The equation of state of the t–J model on a chain with four-rings, hexagons and four sites per cell

Spin-½ electrons move on an infinite one-dimensional lattice with sites A, B, C and D in each cell, and the operators c are projected so that no site is doubly occupied. Each cell's bonds, with the far end's cell offset in brackets, are of four types:
  α: A–B, B–D(1)
  β: A–C, D–C(1)
  γ: A–D
  δ: B–B(1)
Coordination numbers are 3 for A and D, 4 for B, and 2 for C.

  H = Σ_bonds [−t T_ij + J(S_i·S_j − (1/4) n_i n_j)],

with T_ij = Σ_σ (c†_iσ c_jσ + h.c.), n_i = n_i↑ + n_i↓ and S_i the spin at i. Here t = 1 and J = 1. Let e(n) be the ground-state energy per site at n electrons per site. What do bounds on it prove about the chemical potential, the charge gap at n = 1/2 and phase separation?

Bounds are rounded outwards (lower ones down, upper ones up), the lines' intercepts down and trial values Φ up. Percentages come from the printed numbers.

Lower bounds come from Anderson's argument. In a symmetry-averaged state equivalent terms have equal means, so one cell of H − μ Σ n_i has the same mean as any cluster operator h with the same total coefficient for each type of term. That mean is at least the lowest level of h over all particle numbers. The equivalent sites are A ~ D. The coefficients are optimized on the sites B0 A1 B1 C1 D1, and then on B0 A1 B1 C1 D1 A2 B2 C2 D2 C3, there with T_ij and S_i·S_j allowed on further pairs, in 4 s a point. Sites are named by position, so B1 is site B of cell 1. Upper bounds are from matrix-product states of bond dimension up to 56. The gap between the two is given relative to the energy that the upper bound gains over uncorrelated sites, filled at random.

At n = 1/2, with sites numbered from 1 as listed, the coefficients on five sites, at μ = −0.5, round to
  h = −0.52 T_15 − 1.48 T_23 − 2 T_24 − T_25 − T_13 + 0.28 S_1·S_5 + 1.72 S_2·S_3 + 2 S_2·S_4 + S_2·S_5 + S_1·S_3 − 0.09 n_1 n_5 − 0.41 n_2 n_3 − 0.5 n_2 n_4 − 0.25 n_2 n_5 − 0.25 n_1 n_3 + 1.21 n_2 − 0.21 n_5 + 0.09 n_1 + 0.41 n_3 + 0.5 n_4.
With 0, 1, 2, … electrons the lowest levels are about 0.00, −2.13, −3.522, −3.520, −3.42, −2.17. The proved minimum gives e ≥ [−3.5222 − 0.5 × 2]/4 ≥ −1.131.

The table's other lower bounds, including all those on 10 sites, come from separate certificates that are not shown. Unless stated otherwise, what follows uses the better lower bound in each row. Each certificate holds at every density, as a line of slope μ below e(n).
n | lower bound, 5 sites | lower bound, 10 sites | upper bound | uncorrelated sites | gap | the better bound's line
1/8 | −0.405 | −0.392 | −0.370 | −0.006 | 6.0% | −0.047 − 2.766n
1/4 | −0.742 | −0.673 | −0.635 | −0.023 | 6.2% | −0.325 − 1.395n
3/8 | −1.035 | −0.826 | −0.799 | −0.053 | 3.6% | −0.426 − 1.067n
1/2 | −1.131 | −0.942 | −0.902 | −0.094 | 5.0% | −0.551 − 0.783n
5/8 | −1.181 | −1.021 | −0.966 | −0.146 | 6.7% | −0.855 − 0.266n
3/4 | −1.173 | −1.031 | −0.978 | −0.211 | 6.9% | −1.08 + 0.065n
7/8 | −1.109 | −1.003 | −0.960 | −0.287 | 6.4% | −1.309 + 0.349n
Exactly, e(0) = 0.

Since e is convex, its slopes on either side of n lie between those of any chords to a lower and a higher density. The best chords give:
  n = 1/8: μ ≥ (−0.392 − 0)/0.125 ≥ −3.14 and μ ≤ (−0.635 + 0.392)/0.125 ≤ −1.94
  n = 1/4: μ ≥ (−0.673 + 0.370)/0.125 ≥ −2.43 and μ ≤ (−0.799 + 0.673)/0.125 ≤ −1.00
  n = 3/8: μ ≥ (−0.826 + 0.635)/0.125 ≥ −1.53 and μ ≤ (−0.902 + 0.826)/0.125 ≤ −0.60
  n = 1/2: μ ≥ (−0.942 + 0.799)/0.125 ≥ −1.15 and μ ≤ (−0.966 + 0.942)/0.125 ≤ −0.19
  n = 5/8: μ ≥ (−1.021 + 0.799)/0.25 ≥ −0.89 and μ ≤ (−0.960 + 1.021)/0.25 ≤ 0.25
  n = 3/4: μ ≥ (−1.031 + 0.902)/0.25 ≥ −0.52 and μ ≤ (−0.960 + 1.031)/0.125 ≤ 0.57
  n = 7/8: μ ≥ (−1.003 + 0.966)/0.25 ≥ −0.15
The charge gap at n = 1/2, the jump of the slope, is at most −0.19 + 1.15 = 0.96. Chords cannot show that it is positive.

If two densities coexist, e is linear between them. That rules out these pairs, and any that enclose them:
  0 and 1/4: mixed with weights 1/2 and 1/2, they have energy at least −0.337, but e(1/8) ≤ −0.370;
  1/8 and 3/8: mixed with weights 1/2 and 1/2, they have energy at least −0.609, but e(1/4) ≤ −0.635;
  1/4 and 5/8: mixed with weights 2/3 and 1/3, they have energy at least −0.789, but e(3/8) ≤ −0.799;
  3/8 and 3/4: mixed with weights 2/3 and 1/3, they have energy at least −0.895, but e(1/2) ≤ −0.902;
  1/2 and 7/8: mixed with weights 2/3 and 1/3, they have energy at least −0.963, but e(5/8) ≤ −0.966.

At a given μ the density minimizes e − μn. A line a + sn and a trial value Φ of e − μn then require a + (s − μ)n ≤ Φ.
  At μ = −2.1 the state with n = 1/4 reaches −0.110, so n ≥ (−0.110 + 0.047)/(−2.766 + 2.1) ≥ 0.09 and n ≤ (−0.110 + 0.325)/(−1.395 + 2.1) ≤ 0.31.
  At μ = −1.5 the state with n = 1/4 reaches −0.260, so n ≥ (−0.260 + 0.047)/(−2.766 + 1.5) ≥ 0.16 and n ≤ (−0.260 + 0.426)/(−1.067 + 1.5) ≤ 0.39.
  At μ = −0.9 the state with n = 3/8 reaches −0.461, so n ≥ (−0.461 + 0.325)/(−1.395 + 0.9) ≥ 0.27 and n ≤ (−0.461 + 0.855)/(−0.266 + 0.9) ≤ 0.63.
  At μ = −0.3 the state with n = 5/8 reaches −0.778, so n ≥ (−0.778 + 0.551)/(−0.783 + 0.3) ≥ 0.46 and n ≤ (−0.778 + 1.309)/(0.349 + 0.3) ≤ 0.82.